Free energy of the three-state Potts antiferromagnet in a field on the pyrochlore lattice

The infinite pyrochlore lattice has sites A, B, C and D in each cell (x,y,z). The bonds are A–B, A–B(−1,0,0), A–C, A–C(0,−1,0), A–D, A–D(0,0,−1), B–C, B–C(1,−1,0), B–D, B–D(1,0,−1), C–D, C–D(0,1,−1) and their translates, where a bare letter means cell 0. Each site has a colour a, b or c. δᵢⱼ is 1 for equal colours, uᵢ is 1 for colour a, and both are otherwise 0. The Boltzmann weight has a factor (1/2)^δᵢⱼ for each bond and (1/2)^uᵢ for each site. Z sums these weights on a box of N sites with free boundaries. Bound p = lim (ln Z)/N, which is −βf per site.

Bounds are rounded outwards (lower ones down, upper ones up). Gaps and percentages come from the printed numbers.

Give the states a, b, c independent probabilities (3/11, 4/11, 4/11) on every site. By Gibbs–Bogoliubov, p is at least any state's entropy plus its mean log weight, here 1.0901 + (123/121) ln(1/2) + (3/11) ln(1/2), so p ≥ 0.1964.

Order the sites by z, then y, then x, then letter, and write the weight as a product of one factor W per site, which depends on that site and on a few earlier ones, its shield. Summing over the last site turns its W into a number R(shield), and so on backwards, so each site multiplies Z by between min R and max R. Moving a positive factor from some sites in one W to their translates in another leaves p unchanged, and can make R more even. Each site is numbered 0, and its shield 1, 2, … is the first k of its list.
A: B(−1,0,0), C(0,−1,0), D(0,0,−1), D(0,1,−1), C(1,−1,0), D(1,0,−1), D(1,1,−1), D(−1,0,0)
B: A, C(1,−1,0), D(1,0,−1), D(0,1,−1), D(1,1,−1), C(2,−1,0), D(2,0,−1), D(1,−1,0)
C: B, A, D(0,1,−1), D(0,2,−1), D(−1,2,−1), D(1,1,−1), C(−1,0,0), D(−1,1,−1)
D: C, B, A, D(−1,0,0), D(1,−1,0), D(0,−1,0), D(1,1,−1), D(2,−1,0)
Shield states are listed up to exchanging b and c.

With nothing moved, only the sites that interact with site 0 matter.
A: W = (1/2)^(u₀ + δ₀₁ + δ₀₂ + δ₀₃), so R(aaa) = 1/16 + 2 = 33/16, R(aab) = R(aba) = R(baa) = R(bbb) = 1/8 + 1/2 + 1 = 13/8, R(abb) = R(bab) = R(bba) = 2×1/4 + 1 = 3/2, and otherwise R = 5/4.
B: W = (1/2)^(u₀ + δ₀₁ + δ₀₂ + δ₀₃), so R(aaa) = 1/16 + 2 = 33/16, R(aab) = R(aba) = R(baa) = R(bbb) = 1/8 + 1/2 + 1 = 13/8, R(abb) = R(bab) = R(bba) = 2×1/4 + 1 = 3/2, and otherwise R = 5/4.
C: W = (1/2)^(u₀ + δ₀₁ + δ₀₂ + δ₀₃), so R(aaa) = 1/16 + 2 = 33/16, R(aab) = R(aba) = R(baa) = R(bbb) = 1/8 + 1/2 + 1 = 13/8, R(abb) = R(bab) = R(bba) = 2×1/4 + 1 = 3/2, and otherwise R = 5/4.
D: W = (1/2)^(u₀ + δ₀₁ + δ₀₂ + δ₀₃), so R(aaa) = 1/16 + 2 = 33/16, R(aab) = R(aba) = R(baa) = R(bbb) = 1/8 + 1/2 + 1 = 13/8, R(abb) = R(bab) = R(bba) = 2×1/4 + 1 = 3/2, and otherwise R = 5/4.
Hence 5/4 × 5/4 × 5/4 × 5/4 ≤ e^(4p) ≤ 33/16 × 33/16 × 33/16 × 33/16, and 0.223 ≤ p ≤ 0.724.

At k = 3, move factors from 1,2 of A to 0,2 of B; 1,3 of A to 0,3 of B; 2,3 of A to 0,3 of C; 2,3 of B to 0,3 of C; 1,2 of D to 0,1 of C; 1 of B to 0 of A; 2 of C to 0 of A and 3 of D to 0 of A.
A: W = (1/2)^(u₀ + δ₀₁ + δ₀₂ + δ₀₃) · (7/8)^(δ₁₂ + δ₁₃ + δ₂₃) · (6/5)^(2u₀) · (5/4)^u₀, so R(aaa) = 0.075 + 2×0.670 = 1.415, R(aab) = R(aba) = R(baa) = 0.1969 + 0.4375 + 0.8750 ≈ 1.509, R(abb) = R(bab) = R(bba) = 0.394 + 0.219 + 0.875 = 1.488, R(abc) = R(bac) = R(bca) = 0.450 + 2×0.500 = 1.450, R(bbb) = 0.603 + 0.084 + 0.670 = 1.357, R(bbc) = R(bcb) = R(bcc) = 0.7875 + 0.2188 + 0.4375 ≈ 1.444.
B: W = (1/2)^(u₀ + δ₀₁ + δ₀₂ + δ₀₃) · (8/7)^(δ₀₂ + δ₀₃) · (6/7)^δ₂₃ · (5/6)^u₁, so R(aaa) = 1.487, R(aab) = R(aba) = 1.429, R(abb) = 0.179 + 0.233 + 0.714 = 1.126, R(abc) = 1.161, R(baa) = R(bbb) = 1.426, R(bab) = R(bba) = 2×0.2857 + 1 ≈ 1.571, R(bcc) = 1.137, and otherwise R = 1.357.
C: W = (1/2)^(u₀ + δ₀₁ + δ₀₂ + δ₀₃) · (8/7)^δ₀₃ · (7/6)^δ₀₃ · (6/5)^δ₀₁ · (4/5)^u₂, so R(aaa) = 42/25, R(aab) = 109/75, R(aba) = R(bbb) = 1/5 + 1/2 + 1 = 17/10, R(abb) = R(bba) = 49/30, R(abc) = R(bbc) = 22/15, R(baa) = 106/75, R(bab) = 33/25, R(bac) = 1/5 + 12/25 + 8/15 = 91/75, R(bca) = R(bcc) = 43/30, R(bcb) = 7/5.
D: W = (1/2)^(u₀ + δ₀₁ + δ₀₂ + δ₀₃) · (5/6)^(u₃ + δ₁₂), so R(aaa) = 25/576 + 2×25/36 = 275/192, R(abb) = R(bab) = 2×1/4 + 1 = 3/2, R(abc) = R(bac) = R(bcb) = R(bcc) = 1/4 + 2×1/2 = 5/4, R(bba) = R(bbc) = R(bca) = 2×25/144 + 25/36 = 25/24, and otherwise R = 65/48.
Hence, rounding outwards, 1.356 × 1.126 × 91/75 × 25/24 ≤ e^(4p) ≤ 1.510 × 1.572 × 17/10 × 3/2, and 0.164 ≤ p ≤ 0.451.

Next, arbitrary moved factors are optimized for each side separately, the lower one by a local search. The upper bound is then the Markov entropy decomposition, which replaces the entropy per site by that of a site given its shield. Gaps are relative to Δ = p − 0.1744, the gain over uniformly random states, which is 0.137 at the midpoint of the best bounds.
k | shield states | p ≥ | p ≤ | gap/Δ | time
3 | 56 | 0.284 | 0.330 | 34% | 0.1 s
4 | 164 | 0.294 | 0.325 | 23% | 0.2 s
5 | 488 | 0.299 | 0.323 | 18% | 0.4 s
6 | 1,460 | 0.3063 | 0.3157 | 6.9% | 0.8 s
7 | 4,376 | 0.3079 | 0.3141 | 4.5% | 5 s
8 | 13,124 | 0.3092 | 0.3132 | 2.9% | 26 s

The Bethe approximation, 0.3420, lies 21% of Δ above the best upper bound. At k = 5, the upper bound is 0.724 with nothing moved, 0.546 with one-site factors, 0.326 with pairs and 0.323 with triples, as with all factors.

The local distribution that attains the k = 8 upper bound has, uncertified, ⟨δᵢⱼ⟩ = 0.241 and ⟨uᵢ⟩ = 0.273, against 0.339 and 0.273 in the product state. With the weight (1/2)^(uᵢ) changed to w^(uᵢ), the bounds on p are these.
w | product state ≥ | k = 5 ≥ | k = 5 ≤
1/5 | −0.016 | 0.083 | 0.107
1/3 | 0.093 | 0.195 | 0.219
2/5 | 0.138 | 0.240 | 0.264
1/2 | 0.196 | 0.299 | 0.323
3/5 | 0.247 | 0.351 | 0.375
2/3 | 0.277 | 0.381 | 0.406
4/5 | 0.333 | 0.437 | 0.461